20 free fermions in a polyomino of 16 squares

· A B C ·
· D E F ·
· G H I ·
J K L M N
O P · · ·

A to P are unit squares. Spinless fermions fill the lowest 20 levels λₙ of the continuum −∇² in their union, which has hard walls. Bound each level and the total energy. Which level is sin πx sin πy?

Bounds are rounded outwards (lower ones down, upper ones up). Gaps and percentages come from the printed bounds.

With area 16, the Li–Yau bound on the sum is 2π×20²/16 ≥ 157.0. Cutting the region into rectangles, and freeing each side that isn't entirely wall, lowers every level. A rectangle's levels are π² times the sum of (half-waves/length)² along x and y:

piece | size | hard on | levels/π²
ABCDEFGHI | 3×3 | left, right, top | (1/3)² + (1/6)² = 5/36; (1/3)² + (1/2)² = 13/36; (2/3)² + (1/6)² = 17/36; (2/3)² + (1/2)² = 25/36; (1/3)² + (5/6)² = 29/36; 1 + (1/6)² = 37/36; (2/3)² + (5/6)² = 41/36; 1 + (1/2)² = 5/4; (1/3)² + (7/6)² = 53/36; 1 + (5/6)² = 61/36; too high: (2/3)² + (7/6)² = 65/36
JKOP | 2×2 | left, bottom | (1/4)² + (1/4)² = 1/8; (1/4)² + (3/4)² = 5/8; (3/4)² + (1/4)² = 5/8; (3/4)² + (3/4)² = 9/8; (1/4)² + (5/4)² = 13/8; (5/4)² + (1/4)² = 13/8; too high: (3/4)² + (5/4)² = 17/8
LMN | 3×1 | right, bottom | (1/6)² + (1/2)² = 5/18; (1/2)² + (1/2)² = 1/2; (5/6)² + (1/2)² = 17/18; (7/6)² + (1/2)² = 29/18; too high: (1/6)² + (3/2)² = 41/18

Hard partitions raise every level:

piece | size | levels/π²
ABCDEFGHIKLM | 3×4 | (1/3)² + (1/4)² = 25/144; (1/3)² + (1/2)² = 13/36; (2/3)² + (1/4)² = 73/144; (1/3)² + (3/4)² = 97/144; (2/3)² + (1/2)² = 25/36; (2/3)² + (3/4)² = 145/144; 1 + (1/4)² = 17/16; (1/3)² + 1 = 10/9; 1 + (1/2)² = 5/4; (2/3)² + 1 = 13/9; 1 + (3/4)² = 25/16; (1/3)² + (5/4)² = 241/144; (4/3)² + (1/4)² = 265/144; 1 + 1 = 2; (2/3)² + (5/4)² = 289/144; (4/3)² + (1/2)² = 73/36; too high: (4/3)² + (3/4)² = 337/144
J, N | 1×1 | 1 + 1 = 2; too high: 1 + 2² = 5
OP | 2×1 | (1/2)² + 1 = 5/4; 1 + 1 = 2; too high: (3/2)² + 1 = 13/4

Crouzeix–Raviart levels μₙ on triangles of diameter at most h give 1/λₙ ≤ 1/μₙ + (0.1893h)² (Liu). This proves λ₂₆ ≥ 25.8, which lets the Lehmann–Goerisch method turn 25 piecewise polynomial Ritz functions into lower bounds. Level by level, there are four lower bounds and two upper ones:

n | ≥ cut | ≥ enclosing 5×5 box | ≥ Liu | ≥ Lehmann | ≤ Ritz | ≤ partitioned
1 | 1.23 | 0.78 | 1.66 | 1.67080 | 1.67081 | 1.72
2 | 1.37 | 1.97 | 3.30 | 3.32351 | 3.32353 | 3.57
3 | 2.74 | 1.97 | 4.29 | 4.33563 | 4.33565 | 5.01
4 | 3.56 | 3.15 | 5.14 | 5.16850 | 5.16851 | 6.65
5 | 4.66 | 3.94 | 6.48 | 6.52789 | 6.52791 | 6.86
6 | 4.93 | 3.94 | 6.84 | 6.89350 | 6.89351 | 9.94
7 | 6.16 | 5.13 | 9.31 | 9.41727 | 9.41729 | 10.49
8 | 6.16 | 5.13 | 9.86 | 9.97462 | 9.97466 | 10.97
9 | 6.85 | 6.71 | 10.60 | 10.70474 | 10.70479 | 12.34
10 | 7.95 | 6.71 | 11.31 | 11.45526 | 11.45531 | 12.34
11 | 9.32 | 7.10 | 12.01 | 12.16861 | 12.16867 | 14.26
12 | 10.14 | 7.89 | 12.68 | 12.84699 | 12.84704 | 15.43
13 | 11.10 | 7.89 | 13.58 | 13.76000 | 13.76006 | 16.52
14 | 11.24 | 9.86 | 15.09 | 15.31743 | 15.31753 | 18.17
15 | 12.33 | 9.86 | 15.90 | 16.13438 | 16.13461 | 19.74
16 | 14.53 | 10.26 | 16.68 | 16.93297 | 16.93324 | 19.74
17 | 15.90 | 10.26 | 17.89 | 18.14806 | 18.14885 | 19.74
18 | 16.03 | 11.44 | 19.04 | 19.40815 | 19.40907 | 19.74
19 | 16.03 | 11.44 | 19.35 | 19.73918 | 19.73922 | 19.81
20 | 16.72 | 12.63 | 19.49 | 19.84870 | 19.84939 | 20.02

Below, bracketing sums the cut and partitioned columns, and the finer Liu row and the last row sum theirs. The other rows are separate runs. Rows with a polynomial degree use Lehmann–Goerisch and Ritz, on meshes that are plain or graded towards the re-entrant corners. Liu's totals are compared with the last upper bound.

method | size | total ≥ | total ≤ | gap/upper | time
bracketing | 3 and 4 pieces | 178 | 264 | 33% | –
Liu, h = 0.50 | 364 edges | 192.8 | – | 18% | 40 ms
Liu, h = 0.13 | 6064 edges | 230.5 | – | 1.4% | 0.7 s
degree 2 | 109 functions | no bound, as Ritz value 25 is 29.05 | 250.8 | – | 6 ms
degree 3 | 259 functions | 223 | 235 | 5.1% | 30 ms
degree 3, graded | 565 functions | 228.9 | 234.5 | 2.4% | 40 ms
degree 5, graded | 2491 functions | 233.7761 | 233.7797 | 0.0015% | 0.2 s

The function sin πx sin πy vanishes on every grid line, so 2π² = 19.739… is an exact level. Only the enclosure of λ₁₉ contains it, so it is that level, and simple. It has 16 nodal domains, where Courant's theorem allows 19.